A particle in a convex heptagon

The vertices are A(1, 0), B(5, 1), C(7, 5), D(5, 7), E(1, 5), F(0, 3) and G(0, 1). Bound the lowest eigenvalue λ of the continuum −∇² with hard walls.

Bounds are rounded outwards (lower ones down, upper ones up), and mean energies are rounded up. Gaps and errors come from the printed bounds.

Each side has a linear function d that vanishes on it, and a point's distance from it is d/|∇d|.

side | function | length | value at (3, 3) | length/distance
AB | d₁ = 4y + 1 − x | √17 | 10 | 17/10
BC | d₂ = y + 9 − 2x | 2√5 | 6 | 5/3
CD | d₃ = 12 − x − y | 2√2 | 6 | 2/3
DE | d₄ = x + 9 − 2y | 2√5 | 6 | 5/3
EF | d₅ = 2x + 3 − y | √5 | 6 | 5/6
FG | d₆ = x | 2 | 3 | 2/3
GA | d₇ = x + y − 1 | √2 | 5 | 2/5

The area is S = 31.5, the perimeter P = 21.546, and the last column adds up to Q = 7.6000. As 3d₁ + 2d₂ + 7d₄ = 84, the inradius is R ≤ 84/(3√17 + 2√5 + 7√5) ≤ 2.586. With j = 2.4048255… the first zero of J₀, the classical inequalities for convex regions give:

name | inequality | bound
Hersch | λ ≥ (π/2R)² | 0.3689
Makai | λ ≥ (πP/4S)² | 0.2885
Faber–Krahn | λ ≥ πj²/S | 0.5767
Pólya–Szegő | λ ≤ j²Q/2S | 0.6977
Pólya | λ ≤ (πP/2S)² | 1.155

Next, |∇ψ|² = (∂yψ)² + (∂xψ)². The longest chords in these directions are 6×(0, 1) (between D and B) and 6×(1, 0) (between F and (6, 3)). On a chord t×v, the squared derivative along v costs at least π²/t², so λ ≥ π²(1/36 + 1/36) ≥ 0.5483.

Barta's bound is the infimum of −∇²φ/φ for a positive φ. With φ = d₁^0.5 d₂^0.7 d₃^0.8 d₄^0.7 d₅^0.4 d₆^0.3 d₇^0.7 that ratio is

4.25/d₁² + 1.05/d₂² + 0.32/d₃² + 1.05/d₄² + 1.2/d₅² + 0.21/d₆² + 0.42/d₇² − 4.2/(d₁d₂) + 2.4/(d₁d₃) + 6.3/(d₁d₄) + 2.4/(d₁d₅) + 0.3/(d₁d₆) − 2.1/(d₁d₇) − 1.12/(d₂d₃) + 3.92/(d₂d₄) + 2.8/(d₂d₅) + 0.84/(d₂d₆) + 0.98/(d₂d₇) − 1.12/(d₃d₄) + 0.64/(d₃d₅) + 0.48/(d₃d₆) + 2.24/(d₃d₇) − 2.24/(d₄d₅) − 0.42/(d₄d₆) + 0.98/(d₄d₇) − 0.48/(d₅d₆) − 0.56/(d₅d₇) − 0.42/(d₆d₇).

Exact Bernstein coefficients on 19 triangles show it to be at least 0.457. At (2.8, 3.3), where d = (11.4, 6.7, 5.9, 5.2, 5.3, 2.8, 5.1), it is 0.4580. This bound is below Faber–Krahn's.

Crouzeix–Raviart elements prove λ₂ ≥ 1.29, so Temple's bound is mean − variance/(1.29 − mean). The trial states are d₁d₂d₃d₄d₅d₆d₇ times a polynomial. The mean energy and variance below belong to the polynomial that is best for Temple, and Rayleigh's upper bound has its own.

degree | terms | mean | variance | Temple | Rayleigh | gap/Rayleigh | time
0 | 1 | 0.7673 | 0.17293 | 0.4364 | 0.7673 | 43% | 8 ms
1 | 3 | 0.74932 | 0.15282 | 0.4666 | 0.6996 | 33% | 9 ms
2 | 6 | 0.7769 | 0.1325 | 0.5186 | 0.6708 | 23% | 10 ms
4 | 15 | 0.7959 | 0.115 | 0.5631 | 0.6522 | 14% | 20 ms
6 | 28 | 0.7981 | 0.105 | 0.5846 | 0.6465 | 9.6% | 30 ms
8 | 45 | 0.7950 | 0.09733 | 0.5983 | 0.6449 | 7.2% | 50 ms

Lehmann–Goerisch with 881 quintic finite-element functions gives 0.6437507 ≤ λ ≤ 0.6437516. Measured from the latter, Temple's error at degree 8 is about 40 times Rayleigh's. At F, with 153.4°, ψ grows as r^1.17, but these polynomials as r².